Bottom of the lowest band, from local energies, in an orthorhombic lattice with space group Pbca

A particle in the infinite continuum has H = −∇² + V, where

V = 4 C₁ + 4 C₂ − 3 C₃
C₁ = cos x cos y cos z
C₂ = sin x sin 2z
C₃ = cos x sin y sin 2z

The coordinates are the phases bᵢ·r of the cell's reciprocal basis, so ∇² = ∂x² + 1.5∂y² + 0.5∂z², with energies in units of ħ²b₁²/2m. Reciprocal vectors G = (h, j, l) have integer entries, and |G|² = h² + 1.5j² + 0.5l². Bound the least energy E₀, which is measured from V's mean.

Bounds are rounded outwards (lower ones down, upper ones up). Percentages come from the printed numbers.

Term by term V ≥ −(4×1 + 4×1 + 3×1) = −11, and subdividing the cell proves V ≥ v = −5.81. To improve on E₀ ≥ −5.81, write H = (∇ + ∇S)†·(∇ + ∇S) + ε, with S real and periodic. Here ε = V + ∇²S − |∇S|² is the local energy of exp(−S). The first term is nonnegative and annihilates exp(−S), so min ε ≤ E₀ ≤ max ε (Barta).

Build S from C₁, C₂ and C₃. Each symmetrized wave C below has −∇²C = tC, so its coefficient in ∇Cᵢ·∇Cⱼ is that in CᵢCⱼ times (tᵢ + tⱼ − t)/2.

wave | t | size at most
C₁ | 3 | 1
C₂ | 3 | 1
C₃ | 4.5 | 1
C₄ = cos 2z | 2 | 1
C₅ = cos 2x | 4 | 1
C₆ = sin 2x sin y | 5.5 | 1
C₇ = sin 2x cos y sin z | 6 | 1
C₈ = cos 2x cos 2z | 6 | 1
C₉ = cos 2y | 6 | 1
C₁₀ = sin 2y sin z | 6.5 | 1
C₁₁ = cos 2y cos 2z | 8 | 1
C₁₂ = cos 4z | 8 | 1
C₁₃ = cos 2x cos 2y | 10 | 1
C₁₄ = sin 2x cos y sin 3z | 10 | 1
C₁₅ = cos 2x sin 2y sin z | 10.5 | 1
C₁₆ = sin 2y sin 3z | 10.5 | 1
C₁₇ = cos 2x cos 2y cos 2z | 12 | 1
C₁₈ = cos 2x cos 4z | 12 | 1
C₁₉ = sin 2x sin y cos 4z | 13.5 | 1
C₂₀ = cos 2y cos 4z | 14 | 1
C₂₁ = cos 2x sin 2y sin 3z | 14.5 | 1
C₂₂ = cos 2x cos 2y cos 4z | 18 | 1

C₁² = 1/8 + (1/8) C₄ + (1/8) C₅ + (1/8) C₈ + (1/8) C₉ + (1/8) C₁₁ + (1/8) C₁₃ + (1/8) C₁₇, so |∇C₁|² = 3/8 + (1/4) C₄ + (1/8) C₅ − (1/8) C₁₁ − (1/4) C₁₃ − (3/8) C₁₇
C₁C₂ = (1/4) C₇ + (1/4) C₁₄, so ∇C₁·∇C₂ = −(1/2) C₁₄
C₁C₃ = (1/8) C₁₀ + (1/8) C₁₅ + (1/8) C₁₆ + (1/8) C₂₁, so ∇C₁·∇C₃ = (1/16) C₁₀ − (3/16) C₁₅ − (3/16) C₁₆ − (7/16) C₂₁
C₂² = 1/4 − (1/4) C₅ − (1/4) C₁₂ + (1/4) C₁₈, so |∇C₂|² = 3/4 − (1/4) C₅ + (1/4) C₁₂ − (3/4) C₁₈
C₂C₃ = (1/4) C₆ − (1/4) C₁₉, so ∇C₂·∇C₃ = (1/4) C₆ + (3/4) C₁₉
C₃² = 1/8 + (1/8) C₅ − (1/8) C₉ − (1/8) C₁₂ − (1/8) C₁₃ − (1/8) C₁₈ + (1/8) C₂₀ + (1/8) C₂₂, so |∇C₃|² = 9/16 + (5/16) C₅ − (3/16) C₉ − (1/16) C₁₂ + (1/16) C₁₃ + (3/16) C₁₈ − (5/16) C₂₀ − (9/16) C₂₂

For S = s₁C₁ + s₂C₂ + s₃C₃, ε has mean −0.375 s₁² − 0.75 s₂² − 0.5625 s₃², and its terms include C₁ times 4 − 3 s₁, C₂ times 4 − 3 s₂ and C₃ times −3 − 4.5 s₃.

The coefficients 4/3, 4/3 and −2/3 would make ∇²S cancel V. Tuned for a term-by-term estimate, S = 0.48 C₁ + 0.4 C₂ − 0.66 C₃ gives
ε = −0.451425 + 2.56 C₁ + 2.8 C₂ − 0.03 C₃ − 0.0576 C₄ − 0.124925 C₅ + 0.132 C₆ + 0.081675 C₉ + 0.0396 C₁₀ + 0.0288 C₁₁ − 0.012775 C₁₂ + 0.030375 C₁₃ + 0.192 C₁₄ − 0.1188 C₁₅ − 0.1188 C₁₆ + 0.0864 C₁₇ + 0.038325 C₁₈ + 0.396 C₁₉ + 0.136125 C₂₀ − 0.2772 C₂₁ + 0.245025 C₂₂.
The waves add up to at most 7.507 in size, so E₀ ≥ −7.96, which is no better than v.

Tuned for the true minimum, S = 0.81 C₁ + 0.73 C₂ − 0.46 C₃ gives
ε = −0.7647375 + 1.57 C₁ + 1.81 C₂ − 0.93 C₃ − 0.164025 C₄ − 0.0149125 C₅ + 0.1679 C₆ + 0.039675 C₉ + 0.046575 C₁₀ + 0.0820125 C₁₁ − 0.12 C₁₂ + 0.1508 C₁₃ + 0.5913 C₁₄ − 0.139725 C₁₅ − 0.139725 C₁₆ + 0.2460375 C₁₇ + 0.36 C₁₈ + 0.5037 C₁₉ + 0.066125 C₂₀ − 0.326025 C₂₁ + 0.119025 C₂₂.
Subdivision proves −2.60 ≤ ε ≤ 2.4 everywhere.

Since min ε is concave in S, it can be maximized numerically, and then proved by subdivision. The listed waves join S in order of their terms' sizes in the last ε above. The shortfall is measured from the upper end of −1.771 ≤ E₀ ≤ −1.770, which Ritz's method and a Schur complement give in 480 fully symmetric functions (the ground state is positive, so it has that symmetry).

waves in S | rounded coefficients of C₁, C₂, C₃ | E₀ ≥ | relative shortfall | time
C₁, C₂ and C₃ | 0.81, 0.73, −0.46 | −2.60 | 47% | 0.3 s
+ C₁₄, C₁₉ | 0.75, 0.80, −0.50 | −2.51 | 42% | 0.7 s
+ C₁₇, C₁₈, C₂₁ | 0.88, 0.89, −0.57 | −2.27 | 28% | 3.2 s
+ C₄, C₆, C₁₃, C₁₅, C₁₆ | 0.96, 0.94, −0.53 | −2.11 | 19% | 0.7 s
+ C₅, C₇, C₈, C₉, C₁₀, C₁₁, C₁₂, C₂₀, C₂₂ | 0.97, 0.95, −0.57 | −2.01 | 14% | 0.8 s
+ 22 more from the previous row's ε | 1.0, 1.0, −0.58 | −1.88 | 6.2% | 1.7 s

Second-order perturbation theory gives −4²×(1/8)/3 − 4²×(1/4)/3 − 3²×(1/8)/4.5 ≈ −2.250, which is provably too low, by about 27% of |E₀|.

Scale V by λ, and compare the first row's bound and relative shortfall with those of the Schur complement on the 6 functions of least t, which lowers λV among the rest to a floor proved afresh for each λ. Barta's bounds use the unrounded coefficients.

λ | E₀ at most | floor of λV | rounded coefficients in S | Barta | Schur
0.25 | −0.13761 | −1.46 | 0.29, 0.28, −0.16 | −0.286 (108%) | −0.13822 (0.44%)
1 | −1.770 | −5.81 | 0.81, 0.73, −0.46 | −2.60 (47%) | −2.22 (25%)
4 | −13.4 | −23.3 | 1.9, 1.6, −1.1 | −15.8 (18%) | −22.1 (65%)
16 | −72.2 | −92.9 | 3.6, 3.4, −2.4 | −76.7 (6.2%) | −107.1 (48%)

Barta's bound is the higher only at λ = 4 and 16.